The Ising ferromagnet in a field on a two-dimensional net with coordination 2 and 5, from its Lee–Yang zeros

The infinite net has sites A, B and C in each cell (r₁,r₂). The bonds are A–A(0,1), A–B, A–C, A–C(−1,0), B–C, C–C(0,1) and their translates, where a bare letter means cell 0. Relative to all spins up, each bond of unlike spins has weight u = e^(−2βJ) = 1/2, and each down spin z = e^(−2βh) = 1/2. Bound p = lim (ln Z)/N per site.

Bounds, including that on the zeros' angle, are rounded outwards (lower ones down, upper ones up). Gaps come from the printed numbers.

By Lee and Yang all zeros lie at z = e^(iθ), so p is the mean of g(x) = ½ ln(1/4 + (1/2)x) over x = 2 − 2cos θ in [0, 4], and g's derivatives alternate in sign. The cluster expansion p = Σ bₖzᵏ gives cₖ = ⟨cos kθ⟩ = −k bₖ, and then ⟨x⟩ = 2 − 2c₁, ⟨x²⟩ = 6 − 8c₁ + 2c₂, and so on.

A cell has one site of coordination 2 and two sites of coordination 5, six bonds, one triangle and two four-rings. Expanding the density of down spins on Weitz's tree of self-avoiding walks gives, per cell of three sites:
3b₁ = u² + 2u⁵, so c₁ = −5/48
3b₂ = −(1/2)u⁴ + 2u⁵ − 2u⁷ + 4u⁸ − 5u¹⁰, so c₂ = −9/512
3b₃ = (4/3)u⁶ − 2u⁷ + 6u⁸ + 2u⁹ − 17u¹⁰ + 12u¹¹ + 10u¹² − 32u¹³ + (62/3)u¹⁵, so c₃ ≈ −0.02098
3b₄ = (7/4)u⁸ + 8u⁹ − 17u¹⁰ + 14u¹¹ + 32u¹² − 110u¹³ + 21u¹⁴ + 150u¹⁵ − 170u¹⁶ − 62u¹⁷ + 236u¹⁸ − (209/2)u²⁰, so c₄ ≈ −0.01423
3b₅ = 6u⁹ − (14/5)u¹⁰ − 4u¹¹ + 59u¹² − 120u¹³ − 44u¹⁴ + 364u¹⁵ − 548u¹⁶ − 268u¹⁷ + 1421u¹⁸ − 676u¹⁹ − 1303u²⁰ + 1852u²¹ + 418u²² − 1744u²³ + (2952/5)u²⁵, so c₅ ≈ −0.01414
3b₆ = u⁸ + u¹⁰ − 6u¹¹ + (172/3)u¹² − 22u¹³ − 209u¹⁴ + (1388/3)u¹⁵ − 474u¹⁶ − 1128u¹⁷ + 3132u¹⁸ − 1574u¹⁹ − (10231/2)u²⁰ + (30496/3)u²¹ + 494u²² − 16182u²³ + (32821/3)u²⁴ + 11236u²⁵ − 18288u²⁶ − 2952u²⁷ + 13040u²⁸ − (10739/3)u³⁰, so c₆ ≈ −0.01326
The next cₖ are about −0.00987, −0.0116, −0.00963, −0.00909.

For k = 0, 1, …, the moments mₖ = ⟨xᵏ⟩ begin 1, 53/24, 5221/768, 564167/24576, then about 80.9894, 293.163. The means of (4 − x)xᵏ begin 43/24, 521/256, 34707/8192, 2840229/262144, then about 30.7950. These means, and the rules and series below, use the unrounded cₖ.

A Gauss, Radau or Lobatto rule replaces the spectrum by a few weighted nodes with the same moments up to order K, fixing none, one or both ends of x's range as nodes. The others are the roots of a polynomial that is orthogonal under the weight which vanishes at those ends. The rule integrates a Hermite interpolant of g, whose remainder has one sign, so rules with a node at 0 give lower bounds and the others upper bounds.
K = 1: Lobatto gives (43/96) g(0) + (53/96) g(4) ≈ −0.3105 + 0.2239, so p ≥ −0.087.
   Gauss gives g(53/24), so p ≤ 0.152.
K = 2: Radau gives 0.2826 g(0) + 0.71736 g(3.0784) ≈ −0.1959 + 0.2087, so p ≥ 0.012.
   Radau gives 0.6256 g(1.136) + 0.3744 g(4) ≈ −0.063 + 0.152, so p ≤ 0.089.
K = 3: Lobatto gives 0.20351 g(0) + 0.50964 g(2.082) + 0.28685 g(4) ≈ −0.141 + 0.065 + 0.116, so p ≥ 0.040.
   Gauss, from the roots of 566656x² − 2342596x + 1321005, gives 0.4493 g(0.6737) + 0.5507 g(3.460) ≈ −0.1197 + 0.1881, so p ≤ 0.069.
K = 4: Radau, from the roots of x² − 5.088x + 5.269, gives 0.15759 g(0) + 0.39155 g(1.447) + 0.45086 g(3.641) ≈ −0.1092 − 0.0053 + 0.1641, so p ≥ 0.049.
   Radau, from the roots of 6429184x² − 20113424x + 7643985, gives 0.3480 g(0.4427) + 0.4213 g(2.686) + 0.2307 g(4) ≈ −0.131 + 0.098 + 0.094, so p ≤ 0.061.

Gaps are relative to the last row's midpoint, p ≈ 0.0555, and K = 9 is skipped.
K | p ≥ | p ≤ | gap/p
5 | 0.0530 | 0.0578 | 8.6%
6 | 0.0544 | 0.0565 | 3.8%
7 | 0.05507 | 0.05594 | 1.6%
8 | 0.05532 | 0.05571 | 0.70%
10 | 0.055480 | 0.055558 | 0.14%
These rules and 10 exact moments took 2 s. Up to K = 1 the lower rules don't beat the trivial p ≥ 0. The cluster expansion begins 5/96 + 9/4096 + 1031/1179648 + 7461/33554432 ≈ 0.05538. Over a range of z, until the bounds grow wide, K = 8 gives:
z | p ≥ | p ≤
1/10 | 0.010511 | 0.010512
1/4 | 0.026717 | 0.026718
1/2 | 0.05532 | 0.05571
3/4 | 0.081 | 0.095

The magnetization is M = ⟨(3/4)/(1/4 + (1/2)x)⟩. That function's derivatives have the opposite signs, so the K = 10 rules swap sides and give 0.8776 ≤ M ≤ 0.8793. The lowest node of the upper rule for p, x = 0.0981, proves that zeros come within 0.315 radians of z = 1.